A few dressed operators in place of all of T1 and T2: 8 electrons in 8 orbitals of cycloheptatriene with its C7–H15 bond stretched to 2.10 Å

Cycloheptatriene (C₇H₈, SMILES C1=CC=CC=CC1, with its heavy atoms numbered from the left), with its C7–H15 bond stretched from 1.09 to 2.10 Å. Bond lengths in Å: C5–C6 1.34; C6–C7 1.50; C6–H13 1.08. We keep 8 electrons in 8 atom-centred combinations of RHF/6-31G orbitals, and freeze the other 42. They are 1 = sp(C5→C6), 2 = sp(C6→C5), 3 = sp(C6→C7), 4 = sp(C7→C6), 5 = sp(C6→H13), 6 = s(H13), 7 = p(C5), 8 = p(C6).

H = Σ h_pq E_pq + ½ Σ (pq|rs)(E_pq E_rs − δ_qr E_ps), where E_pq = a_p†a_q + b_p†b_q, and a and b annihilate up and down electrons. Our bounds are for this finite model, defined by these rounded integrals, with h_pq = h_qp, (pq|rs) = (qp|rs) = (rs|pq) and all others zero. Repulsion integrals under 12 were replaced by their mean field. All energies are in millihartree.
h11 = −3296, h22 = −3912, h33 = −3795, h44 = −2854, h55 = −3849, h66 = −2725, h77 = −2716, h88 = −3474, h12 = −645, h13 = −84, h14 = −72, h15 = −50, h16 = −82, h17 = −3, h18 = 4, h23 = 4, h24 = −92, h25 = 2, h26 = −110, h27 = 4, h28 = −7, h34 = −495, h35 = −5, h36 = −86, h37 = 9, h38 = −3, h45 = −71, h46 = −59, h47 = −9, h48 = 5, h56 = −391, h57 = −10, h58 = −11, h67 = 4, h68 = −4, h78 = −107
(11|11) = 843, (11|22) = 551, (11|33) = 401, (11|44) = 268, (11|55) = 403, (11|66) = 268, (11|77) = 603, (11|88) = 398, (22|22) = 841, (22|33) = 653, (22|44) = 368, (22|55) = 661, (22|66) = 374, (22|77) = 396, (22|88) = 603, (33|33) = 808, (33|44) = 499, (33|55) = 650, (33|66) = 370, (33|77) = 313, (33|88) = 590, (44|44) = 802, (44|55) = 370, (44|66) = 252, (44|77) = 238, (44|88) = 363, (55|55) = 818, (55|66) = 500, (55|77) = 311, (55|88) = 596, (66|66) = 814, (66|77) = 226, (66|88) = 366, (77|77) = 572, (77|88) = 322, (88|88) = 573
(12|12) = 15, (17|17) = 71, (23|23) = 62, (25|25) = 64, (28|28) = 71, (34|34) = 14, (35|35) = 63, (38|38) = 64, (56|56) = 14, (58|58) = 67
(11|12) = 22, (11|13) = −39, (11|15) = −42, (11|24) = 17, (11|26) = 20, (11|35) = −41, (11|36) = 15, (22|12) = 22, (22|24) = 27, (22|26) = 31, (22|35) = −55, (22|36) = 28, (22|45) = 21, (22|56) = −27, (33|13) = 31, (33|15) = 25, (33|23) = 19, (33|25) = −52, (33|26) = 28, (33|34) = 16, (33|35) = 16, (33|36) = 31, (33|56) = −25, (33|78) = −19, (44|13) = 19, (44|23) = 19, (44|24) = −26, (44|25) = −38, (44|26) = 12, (44|34) = 16, (44|35) = 14, (44|36) = 18, (44|45) = −29, (55|13) = 26, (55|15) = 33, (55|23) = −53, (55|24) = 22, (55|25) = 21, (55|35) = 20, (55|45) = 25, (55|78) = −21, (66|13) = 12, (66|15) = 20, (66|23) = −38, (66|25) = 20, (66|26) = −27, (66|35) = 15, (66|36) = −27, (66|45) = 16, (66|56) = 21, (77|13) = −25, (77|15) = −27, (77|26) = 13, (77|35) = −26, (77|78) = −13, (88|13) = 14, (88|15) = 13, (88|24) = 13, (88|26) = 16, (88|36) = 16, (88|45) = 12, (88|56) = −12, (88|78) = −13
(13|35) = 14, (15|35) = 14, (17|28) = 22, (23|25) = −33, (23|26) = 12, (23|35) = −24, (23|36) = 12, (25|35) = −23, (28|38) = 34, (28|58) = 35, (38|58) = 31

Can we bound the energy E of the lowest singlet to within 1.5 with a few well-chosen sums of cubic operators? The variational 2-RDM (two-electron reduced density matrix) lower bound, or bootstrap, is a semidefinite program. Its unknowns are the one- and two-body moments (expectation values), and it minimizes ⟨H⟩ under conditions that the true state meets. The moments that it finds, the minimizer, need not be those of any state. They can be taken real, and averaged over spin rotations. We start with the sum rules ⟨N⟩ = 8, ⟨E_pq N⟩ = 8⟨E_pq⟩ and ⟨S²⟩ = 0, and with ⟨O†O⟩ ≥ 0 for every O that removes two electrons (the P condition), adds two (Q) or moves one (G). The three-index conditions T1 and T2 are large, so we impose them only on a few chosen operators, such as eigenvectors of their matrices at the current minimizer. Each can give a separate inequality, or a row of a small matrix, which covers their combinations too. At each step we try further conditions, shortlist them by their results, and from that list keep the cheapest that meets the target, or else the cheapest that gains at least half as much as the best.

For orbital 1, say, α1 = a1†a1, β1 = b1†b1, α1′ = 1 − α1, n1 = E11, q1 = n1 − 1, and S1 is its spin. A configuration lists the number of electrons in each orbital. The upper bound comes from a trial state, here the lowest singlet eigenvector, at −17845.66. Its main configurations, with their weights rounded down, are 11111111 12.2%, 11112011 5.5%, 02111111 4.8%, 20111111 4.6%, 11021111 4.5%, 11201111 4.2%. Numbers are computed in floating point unless they are called proved. Proved bounds are rounded outwards. Unproved energies and gains can be off by 1 in their last digit, as we round them so that they add up. Working uses the printed numbers, an expectation value given without working uses the unrounded moments, and a 0 may be a small number rounded.

Step 1. P, Q and G give −17859.17, which leaves a gap of 13.51. We show a few of the moments, rounded, in units of 10⁻⁴. We mostly pick ones that differ a lot from the trial state's, or that a test below depends on.
moment | meaning | trial state | minimizer
q2q8 | excess electrons in sp(C6→C5) times excess electrons in p(C6) | −621 | −686
S1·S2 | spin correlation of sp(C5→C6) and sp(C6→C5) | −4100 | −4190
S3·S7 | spin correlation of sp(C6→C7) and p(C5) | −172 | −234
S3·S8 | spin correlation of sp(C6→C7) and p(C6) | 161 | 223
S5·S8 | spin correlation of sp(C6→H13) and p(C6) | 182 | 244
E52 | an electron from sp(C6→C5) to sp(C6→H13) | −340 | −319
E53 | an electron from sp(C6→C7) to sp(C6→H13) | 17 | 34
Against the trial state, the minimizer changes the terms of H that move no electrons by −15.4. Among the others, it saves most on moving an electron from sp(C6→C7) to sp(C6→H13) (−2.6), then an electron from sp(C6→C5) to sp(C6→H13) (−1.9), then an electron from sp(C6→C5) to sp(C6→C7) (−1.5).

Erdahl's T1 condition is ⟨O†O + OO†⟩ ≥ 0 for any sum O of products of three annihilators. The three-body terms cancel. T2 is like T1, but for products of a creator followed by two annihilators.
We count one eigenvector for each spin multiplet, and mark the quartets with a star. T1's lowest eigenvalues are −69, −68, −63, −62, −57, −56, −52, −49, −47. T2's lowest eigenvalues are −109, −99, −89, −88, −84, −83, −81, −81, −78. The lowest eigenvector of T2 begins 0.12 b4†b2b1 + 0.12 a5†b6a6 + 0.11 b6†b6b5 − 0.11 a1†b7a7 + 0.11 b5†b6b5. These terms carry 7% of its weight, and on their own give ⟨O†O + OO†⟩ = 447, so the small terms are what makes it negative.

To find the numbered tests, we scan thousands of simple three-index inequalities at the minimizer, and pick a few that it breaks, favouring short ones with a large estimated gain.

(1) This tests the amplitude for moving an electron from p(C5) to p(C6) with the T1 operators u = a1a2a7 and v = a1a2a8, writing (u,v) for ⟨u†v + vu†⟩.
(u,u) = ⟨α1α2α7 + α1′α2′α7′⟩ = ⟨1 − α1 − α2 − α7 + α1α2 + α1α7 + α2α7⟩ = 10000 − 4971 − 5024 − 4991 + 7 + 2384 + 2599 = 4
(v,v) = ⟨α1α2α8 + α1′α2′α8′⟩ = ⟨1 − α1 − α2 − α8 + α1α2 + α1α8 + α2α8⟩ = 10000 − 4971 − 5024 − 5005 + 7 + 2577 + 2417 = 1
(u,v) = ⟨−a8†a7 + a8†a7α1 + a8†a7α2⟩ = −4670 + 2321 + 2338 = −11
For O = u + v, (O,O) = 4 + 1 + 2(−11) = −17, which is impossible. The trial state gives 14.9. Mixing in 17/31.9 ≈ 53% of the trial state would repair it, so alone it can close at most that much of the gap.

T2′ extends T2 by letting each of its two squares add its own single annihilators, on any of the same orbitals, to O. Three sets in braces give the orbitals for each of O's three factors.
A condition's cost is its number of Lagrange multipliers: one for an equation or inequality, and r(r + 1)/2 for each spin block with r rows, which makes 6304 for P, Q and G. Its gain is the rise in the bound when we add it and solve again.
To search for good orbitals for a type of condition, we estimate the gains of many choices, solve with up to three of the most promising, and list the best. Other candidates may just take the orbitals of a numbered test. In all we solve with 12 conditions, and list 11.
condition | cost | gain
lowest T1 eigenvector | 1 | 1.30
lowest T2 eigenvector | 1 | 1.43
(1) alone | 1 | 0.09
7 lowest T1 eigenvectors as separate inequalities | 7 | 2.29
7 lowest T2 eigenvectors as separate inequalities | 7 | 2.30
14 lowest T1 eigenvectors as separate inequalities | 14 | 2.48
14 lowest T2 eigenvectors as separate inequalities | 14 | 2.67
7 lowest T1 eigenvectors as one matrix | 28 | 2.39
7 lowest T2 eigenvectors as one matrix | 28 | 2.48
T1 on {3}{1,4}{1,3,4,6} | 61 | 0.48
T2′ on the commutators [H, a_p] | 300 | 0.00
We keep the lowest T2 eigenvector, and the gap falls to 12.08.

Step 2.
moment | meaning | trial state | minimizer
S1·S2 | spin correlation of sp(C5→C6) and sp(C6→C5) | −4100 | −4167
S1·S6 | spin correlation of sp(C5→C6) and s(H13) | 92 | 138
S2·S5 | spin correlation of sp(C6→C5) and sp(C6→H13) | 90 | 134
E53 | an electron from sp(C6→C7) to sp(C6→H13) | 17 | 31
E87 | an electron from p(C5) to p(C6) | 9400 | 9321

T1's lowest eigenvalues are −50, −44, −41, −41, −39, −39, −38, −37, −36. T2's lowest eigenvalues are −73, −70, −69, −64, −63, −62, −60, −58, −57. The lowest eigenvector of T2 begins 0.54 a7†b8a8 − 0.29 b8†b8b7 − 0.28 a7†b7a7 − 0.22 a8†a8b7 − 0.22 a8†b7a7. These terms carry 55% of its weight, and on their own give ⟨O†O + OO†⟩ = 257.

(2) This tests the amplitude for moving an electron from p(C5) to p(C6) with the T2 operators u = b7†a1a2, v = b8†a1a2 and w = b2†a1a7.
(u,u) = ⟨α1α2β7′ + α1′α2′β7⟩ = ⟨β7 + α1α2 − α1β7 − α2β7⟩ = 4982 + 7 − 2239 − 2745 = 5
(v,v) = ⟨α1α2β8′ + α1′α2′β8⟩ = ⟨β8 + α1α2 − α1β8 − α2β8⟩ = 5014 + 7 − 2739 − 2276 = 6
(w,w) = ⟨α1β2′α7 + α1′β2α7′⟩ = ⟨β2 − α1β2 + α1α7 − β2α7⟩ = 5019 − 2785 + 2381 − 2745 = 1870
(u,v) = ⟨b8†b7 − b8†b7α1 − b8†b7α2⟩ = 4660 − 2316 − 2332 = 12
(u,w) = ⟨−a7†b7†b2a2⟩ = 59
(v,w) = ⟨−a7†b8†b2a2⟩ = −4
For O = 20u − 17v − w, (O,O) = 400(5) + 289(6) + 1870 − 680(12) − 40(59) + 34(−4) = −5052, which is impossible. The trial state gives 9187. So alone it can close at most 5052/14239 ≈ 35% of the gap.

Eigenvectors halfway to the trial state are taken at the mean of its moments and the minimizer's.
We solve with 11 conditions, and list 10.
condition | cost | gain
lowest T1 eigenvector | 1 | 0.33
(2) alone | 1 | 0.01
7 lowest T1 eigenvectors as separate inequalities | 7 | 1.39
7 lowest T2 eigenvectors as separate inequalities | 7 | 1.59
7 lowest T1 eigenvectors as one matrix | 28 | 1.72
7 lowest T1 eigenvectors halfway to the trial state as one matrix | 28 | 2.46
7 lowest T2 eigenvectors as one matrix | 28 | 1.91
7 lowest T2 eigenvectors halfway to the trial state as one matrix | 28 | 2.63
7 lowest T2 eigenvectors in one matrix with those kept | 36 | 1.96
T1 on {3,5}{3,6}{3,4,5} | 101 | 0.33
We keep the 7 lowest T2 eigenvectors as separate inequalities, and the gap falls to 10.49.

Step 3.
moment | meaning | trial state | minimizer
q1q7 | excess electrons in sp(C5→C6) times excess electrons in p(C5) | −617 | −684
S1·S2 | spin correlation of sp(C5→C6) and sp(C6→C5) | −4100 | −4159
S1·S6 | spin correlation of sp(C5→C6) and s(H13) | 92 | 130
S2·S5 | spin correlation of sp(C6→C5) and sp(C6→H13) | 90 | 125
E52 | an electron from sp(C6→C5) to sp(C6→H13) | −340 | −332

T1's lowest eigenvalues are −40, −39, −36, −35, −32, −31, −30, −28, −28. T2's lowest eigenvalues are −55, −52, −51, −49, −48, −45, −44, −44, −43. The lowest eigenvector of T2 begins 0.31 a8†b7a7 − 0.24 b8†b6b5 − 0.23 a8†a5b2 − 0.22 a7†b5a5 + 0.18 a8†b6a6. These terms carry 29% of its weight, and on their own give ⟨O†O + OO†⟩ = 622.

(3) This tests the amplitude for moving two electrons from sp(C6→C5) and p(C5) to sp(C6→H13) and p(C6) with the T1 operators u = a1a2a7, v = a3a4a7 and w = a1a5a8.
(u,u) = ⟨α1α2α7 + α1′α2′α7′⟩ = ⟨1 − α1 − α2 − α7 + α1α2 + α1α7 + α2α7⟩ = 3
(v,v) = ⟨α3α4α7 + α3′α4′α7′⟩ = ⟨1 − α3 − α4 − α7 + α3α4 + α3α7 + α4α7⟩ = −1, which is already impossible
(w,w) = ⟨α1α5α8 + α1′α5′α8′⟩ = ⟨1 − α1 − α5 − α8 + α1α5 + α1α8 + α5α8⟩ = 2623
(u,v) = ⟨a3†a4†a2a1⟩ = 2
(u,w) = ⟨a5†a8†a7a2⟩ = −137
(v,w) = 0
For O = 18u − 9v + w, (O,O) = 324(3) + 81(−1) + 2623 − 324(2) + 36(−137) − 18(0) = −2066, which is impossible. The trial state gives 1939. So alone it can close at most 2066/4005 ≈ 52% of the gap.

We solve with 12 conditions, and list 11.
condition | cost | gain
lowest T1 eigenvector | 1 | 0.38
lowest T2 eigenvector | 1 | 0.30
(3) alone | 1 | 0.08
7 lowest T1 eigenvectors as separate inequalities | 7 | 0.79
7 lowest T2 eigenvectors as separate inequalities | 7 | 0.86
7 lowest T1 eigenvectors as one matrix | 28 | 1.08
7 lowest T1 eigenvectors halfway to the trial state as one matrix | 28 | 1.38
7 lowest T2 eigenvectors as one matrix | 28 | 0.97
T2 on {1,2,4}†{5}{5,6} | 51 | 0.11
7 lowest T2 eigenvectors in one matrix with those kept | 120 | 1.54
T2′ on the commutators [H, a_p] | 300 | 0.00
We keep the 7 lowest T2 eigenvectors as separate inequalities, and the gap falls to 9.63.

Step 4.
moment | meaning | trial state | minimizer
S3·S4 | spin correlation of sp(C6→C7) and sp(C7→C6) | −4314 | −4389
S3·S8 | spin correlation of sp(C6→C7) and p(C6) | 161 | 195
S4·S8 | spin correlation of sp(C7→C6) and p(C6) | −173 | −210
S5·S6 | spin correlation of sp(C6→H13) and s(H13) | −4303 | −4382
E52 | an electron from sp(C6→C5) to sp(C6→H13) | −340 | −344
Against the trial state, the minimizer changes the terms of H that move no electrons by −10.3. Among the others, it saves most on moving an electron from sp(C6→C5) to sp(C6→H13) (−0.7), then an electron from sp(C6→C7) to sp(C6→H13) (−0.7), then an electron from sp(C6→C5) to sp(C6→C7) (−0.6).

T1's lowest eigenvalues are −33, −31, −31, −29, −27, −27, −25, −24, −23. T2's lowest eigenvalues are −43, −42, −42, −41, −40, −39, −38, −38, −37.

(4) This tests the amplitude for moving two electrons from sp(C5→C6) and p(C5) to s(H13) and p(C6) with the T1 operators u = a5a6a8, v = a3a4a8 and w = a1a5a7.
(u,u) = ⟨α5α6α8 + α5′α6′α8′⟩ = ⟨1 − α5 − α6 − α8 + α5α6 + α5α8 + α6α8⟩ = 2
(v,v) = ⟨α3α4α8 + α3′α4′α8′⟩ = ⟨1 − α3 − α4 − α8 + α3α4 + α3α8 + α4α8⟩ = −2, which is already impossible
(w,w) = ⟨α1α5α7 + α1′α5′α7′⟩ = ⟨1 − α1 − α5 − α7 + α1α5 + α1α7 + α5α7⟩ = 2368
(u,v) = ⟨a5†a6†a4a3⟩ = −2
(u,w) = ⟨−a6†a8†a7a1⟩ = −111
(v,w) = 0
For O = 20u + 17v + w, (O,O) = 400(2) + 289(−2) + 2368 + 680(−2) + 40(−111) + 34(0) = −3210, which is impossible. The trial state gives 3041.

We solve with 11 conditions, and list 10.
condition | cost | gain
lowest T1 eigenvector | 1 | 0.23
(4) with any coefficients | 6 | 0.05
7 lowest T1 eigenvectors as separate inequalities | 7 | 0.78
7 lowest T2 eigenvectors as separate inequalities | 7 | 1.06
7 lowest T1 eigenvectors as one matrix | 28 | 0.89
7 lowest T1 eigenvectors halfway to the trial state as one matrix | 28 | 1.09
7 lowest T2 eigenvectors as one matrix | 28 | 1.26
14 lowest T2 eigenvectors as one matrix | 105 | 1.75
T2 on {1,2,5,6}†{3,4}{3,4} | 146 | 0.23
7 lowest T2 eigenvectors in one matrix with those kept | 253 | 2.01
We keep the 7 lowest T2 eigenvectors as separate inequalities, and the gap falls to 8.57.

Step 5.
moment | meaning | trial state | minimizer
S1·S2 | spin correlation of sp(C5→C6) and sp(C6→C5) | −4100 | −4164
S3·S4 | spin correlation of sp(C6→C7) and sp(C7→C6) | −4314 | −4382
S5·S6 | spin correlation of sp(C6→H13) and s(H13) | −4303 | −4377
E52 | an electron from sp(C6→C5) to sp(C6→H13) | −340 | −336
E53 | an electron from sp(C6→C7) to sp(C6→H13) | 17 | 20

T1's lowest eigenvalues are −29, −27, −25, −24, −24, −22, −22, −21, −20. T2's lowest eigenvalues are −39, −37, −36, −35, −35, −34, −33, −33, −32. The lowest eigenvector of T2 begins 0.27 b4†b6b5 − 0.24 a5†a8b5 + 0.24 b7†b6b5 − 0.18 a6†a7b5 + 0.17 a4†a6b5. These terms carry 25% of its weight, and on their own give ⟨O†O + OO†⟩ = 103.

(5) This tests the amplitude for moving two electrons from sp(C6→C5) and p(C5) to sp(C6→H13) and p(C6) with the T1 operators u = a1a2a7, v = a3a4a7 and w = a1a5a8.
(u,u) = ⟨α1α2α7 + α1′α2′α7′⟩ = ⟨1 − α1 − α2 − α7 + α1α2 + α1α7 + α2α7⟩ = 3
(v,v) = ⟨α3α4α7 + α3′α4′α7′⟩ = ⟨1 − α3 − α4 − α7 + α3α4 + α3α7 + α4α7⟩ = −2, which is already impossible
(w,w) = ⟨α1α5α8 + α1′α5′α8′⟩ = ⟨1 − α1 − α5 − α8 + α1α5 + α1α8 + α5α8⟩ = 2613
(u,v) = ⟨a3†a4†a2a1⟩ = 2
(u,w) = ⟨a5†a8†a7a2⟩ = −122
(v,w) = 0
For O = 19u − 15v + w, (O,O) = 361(3) + 225(−2) + 2613 − 570(2) + 38(−122) − 30(0) = −2530, which is impossible. The trial state gives 2422.

We solve with 11 conditions, and list 10.
condition | cost | gain
lowest T1 eigenvector | 1 | 0.20
(5) with any coefficients | 6 | 0.03
7 lowest T1 eigenvectors as separate inequalities | 7 | 0.52
7 lowest T2 eigenvectors as separate inequalities | 7 | 0.67
7 lowest T1 eigenvectors as one matrix | 28 | 0.59
7 lowest T1 eigenvectors halfway to the trial state as one matrix | 28 | 0.70
7 lowest T2 eigenvectors as one matrix | 28 | 0.87
14 lowest T2 eigenvectors as one matrix | 105 | 1.21
T1 on {1,6}{2,5}{1,5,6} | 115 | 0.09
7 lowest T2 eigenvectors in one matrix with those kept | 435 | 1.79
We keep the 14 lowest T2 eigenvectors as one matrix, and the gap falls to 7.36.

Step 6.
moment | meaning | trial state | minimizer
S1·S8 | spin correlation of sp(C5→C6) and p(C6) | −207 | −233
S2·S7 | spin correlation of sp(C6→C5) and p(C5) | −208 | −235
S5·S6 | spin correlation of sp(C6→H13) and s(H13) | −4303 | −4366
E32 | an electron from sp(C6→C5) to sp(C6→C7) | −218 | −210
E53 | an electron from sp(C6→C7) to sp(C6→H13) | 17 | 30

T1's lowest eigenvalues are −25, −25, −24, −23, −22, −21, −20, −19, −18. T2's lowest eigenvalues are −38, −36, −35, −34, −33, −32, −31, −30, −30. The lowest eigenvector of T2 begins 0.19 b3†b2b1 + 0.19 a8†b7a7 + 0.17 b4†b2b1 − 0.15 a3†b4a2 + 0.15 b3†b8b7. These terms carry 15% of its weight, and on their own give ⟨O†O + OO†⟩ = 174.

We solve with 10 conditions, and list 9.
condition | cost | gain
lowest T1 eigenvector | 1 | 0.17
7 lowest T1 eigenvectors as separate inequalities | 7 | 0.41
7 lowest T2 eigenvectors as separate inequalities | 7 | 0.40
7 lowest T1 eigenvectors as one matrix | 28 | 0.50
7 lowest T2 eigenvectors as one matrix | 28 | 0.47
7 lowest T2 eigenvectors halfway to the trial state as one matrix | 28 | 0.66
T2 on {1,2,4}†{3,4}{3,4} | 84 | 0.03
14 lowest T1 eigenvectors as one matrix | 92 | 0.67
7 lowest T2 eigenvectors in one matrix with those kept | 946 | 1.45
We keep the 7 lowest T2 eigenvectors in one matrix with those kept, and the gap falls to 5.91.

We stop here, at our limit of six steps.

These six additions cost 1073, and fall short of the target. Leaving out each addition in turn would lose 0.00, 0.00, 0.00, 0.00, 0.00 and 1.45. For comparison, P, Q and G would leave 3.59 with all of T1 at a cost of 15792, or 0.24 with all of T2′ at a cost of 164856.

For the conditions that we kept, the Lagrange multipliers write H as a constant plus terms with nonnegative expectation values (a sum-of-squares certificate, too long to print). Rounding them and the trial state, checking in exact arithmetic and rounding the result outwards proves −17851.58 ≤ E ≤ −17845.66.
Evaluating the certificate in the trial state shows where the remaining gap is, rounded so as to add up: 0.34 in P, 0.42 in Q, 2.24 in G and 2.91 in step 6's addition. The other conditions have under 0.01 each.